Keeping one direction of a positive remainder for a well between two plateaus

(a) A particle on the line has H = −d²/dx² + V with V = (1/2) tanh³x + 8 tanh²x (ħ²/2m = 1). E₀ is its lowest energy. Compare V with a solvable potential, then improve that bound by the Cauchy–Schwarz inequality.
(b) As in (a), with V = 4 tanh³x + 8 tanh²x.

Bounds are rounded outwards (lower ones down, upper ones up). Percentages come from the rounded numbers as printed.

(a) Put t = tanh x ∈ (−1, 1), so that t′ = 1 − t² and V = t³/2 + 8t², which tends to 15/2 on the left and 17/2 on the right.

With the Rosen–Morse potential V₀ = 70t²/9, H₀ has levels eₙ = 70/9 − (7/3 − n)² while 7/3 − n > 0, and a continuum from 70/9. It has φ = (sech x)^(7/3) at energy e₀ = 7/3 and a gap Δ = 11/3 above it. The remainder P = V − V₀ + 5/18 is nonnegative,
  V − V₀ + 5/18 = t³/2 + 2t²/9 + 5/18 = (t + 1)[(5/72)(t − 2)² + 31t²/72] ≥ 0
and dropping it gives E₀ ≥ 7/3 − 5/18 = 37/18.

Keep instead P ≥ |Pφ⟩⟨Pφ|/⟨P⟩ and H₀ ≥ e₀ + Δ(1 − |φ⟩⟨φ|). Their sum exceeds e₀ by at least the lower eigenvalue δ of a 2 × 2 matrix on the span of φ and Pφ, with trace Δ + ⟨P²⟩/⟨P⟩ and determinant Δ⟨P⟩. Averaging over the normalized φ², (n + 14/3)⟨tⁿ⁺¹⟩ = n⟨tⁿ⁻¹⟩, so ⟨t²⟩ = 3/17, ⟨t³⟩ = 0, ⟨t⁴⟩ = 27/391, ⟨t⁵⟩ = 0 and ⟨t⁶⟩ = 405/11339. Then
  ⟨P⟩ = ⟨t³/2 + 2t²/9 + 5/18⟩ = 2/51 + 5/18 = 97/306
  ⟨P²⟩ = ⟨t⁶/4 + 2t⁵/9 + 4t⁴/81 + 5t³/18 + 10t²/81 + 25/324⟩ = 405/45356 + 4/1173 + 10/459 + 25/324 = 4444/39933
  trace = 11/3 + (4444/39933)/(97/306) = 101717/25317 and determinant = 1067/918
so E₀ ≥ 37/18 + δ = 37/18 + 101717/50634 − √((101717/50634)² − 1067/918) > 2.3693. From above, φ itself gives E₀ ≤ 37/18 + 97/306 = 121/51 < 2.3726.

So 2.3693 ≤ E₀ ≤ 2.3726, a gap of 0.14% of the zero-point energy. Numerically (uncertified) E₀ ≈ 2.37012. On the same scale the lower bounds 2.0555 and 2.3693 miss it by 13% and 0.035%, and the upper by 0.10%. The projection recovers 99.7% of what dropping P lost.

(b) Put t = tanh x ∈ (−1, 1), so that t′ = 1 − t² and V = 4t³ + 8t², which tends to 4 on the left and 12 on the right.

With the Rosen–Morse potential V₀ = 6t² + 2t, H₀ has levels eₙ = 6 − (2 − n)² − 1/(2 − n)² while 2 − n > 1, and a continuum from 4. It has φ = e^(−x/2) sech²x at energy e₀ = 7/4 and a gap Δ = 9/4 above it. The remainder P = V − V₀ + 3/8 is nonnegative,
  V − V₀ + 3/8 = 4t³ + 2t² − 2t + 3/8 = (t − 3/10)²(4t + 184/45) + (14/45)(t + 3/20)² ≥ 0
and dropping it gives E₀ ≥ 7/4 − 3/8 = 11/8.

Averaging over the normalized φ², (n + 4)⟨tⁿ⁺¹⟩ = n⟨tⁿ⁻¹⟩ − ⟨tⁿ⟩, so ⟨t⟩ = −1/4, ⟨t²⟩ = 1/4, ⟨t³⟩ = −1/8, ⟨t⁴⟩ = 1/8, ⟨t⁵⟩ = −5/64 and ⟨t⁶⟩ = 5/64. Then
  ⟨P⟩ = ⟨4t³ + 2t² − 2t + 3/8⟩ = −1/2 + 1/2 + 1/2 + 3/8 = 7/8
  ⟨P²⟩ = ⟨16t⁶ + 16t⁵ − 12t⁴ − 5t³ + 11t²/2 − 3t/2 + 9/64⟩ = 5/4 − 5/4 − 3/2 + 5/8 + 11/8 + 3/8 + 9/64 = 65/64
  trace = 9/4 + (65/64)/(7/8) = 191/56 and determinant = 63/32
so E₀ ≥ 11/8 + δ = 11/8 + 191/112 − √((191/112)² − 63/32) > 2.1110. From above, φ itself gives E₀ ≤ 11/8 + 7/8 = 9/4 = 2.25.

Take ψ = (1 + 2t/3)φ with φ = e^(−x) sech²x, so that ψ′/φ = −2t² − 8t/3 − 1/3. Averaging over the normalized φ², (n + 4)⟨tⁿ⁺¹⟩ = n⟨tⁿ⁻¹⟩ − 2⟨tⁿ⟩, so ⟨t⟩ = −1/2, ⟨t²⟩ = 2/5, ⟨t³⟩ = −3/10, ⟨t⁴⟩ = 9/35 and ⟨t⁵⟩ = −3/14. Then
  norm = ⟨4t²/9 + 4t/3 + 1⟩ = 8/45 − 2/3 + 1 = 23/45
  kinetic = ⟨4t⁴ + 32t³/3 + 76t²/9 + 16t/9 + 1/9⟩ = 36/35 − 16/5 + 152/45 − 8/9 + 1/9 = 3/7
  potential = ⟨16t⁵/9 + 80t⁴/9 + 44t³/3 + 8t²⟩ = −8/21 + 16/7 − 22/5 + 16/5 = 74/105
and E₀ ≤ (3/7 + 74/105)/(23/45) = 51/23 < 2.2174.

So 2.1110 ≤ E₀ ≤ 2.2174, a gap of 5.9% of the binding energy (1.79 below the continuum at 4). Numerically (uncertified) E₀ ≈ 2.21282. On the same scale the lower bounds 1.3750 and 2.1110 miss it by 47% and 5.7%, and the upper bounds 2.2500 and 2.2174 by 2.1% and 0.26%. The projection recovers 88% of what dropping P lost.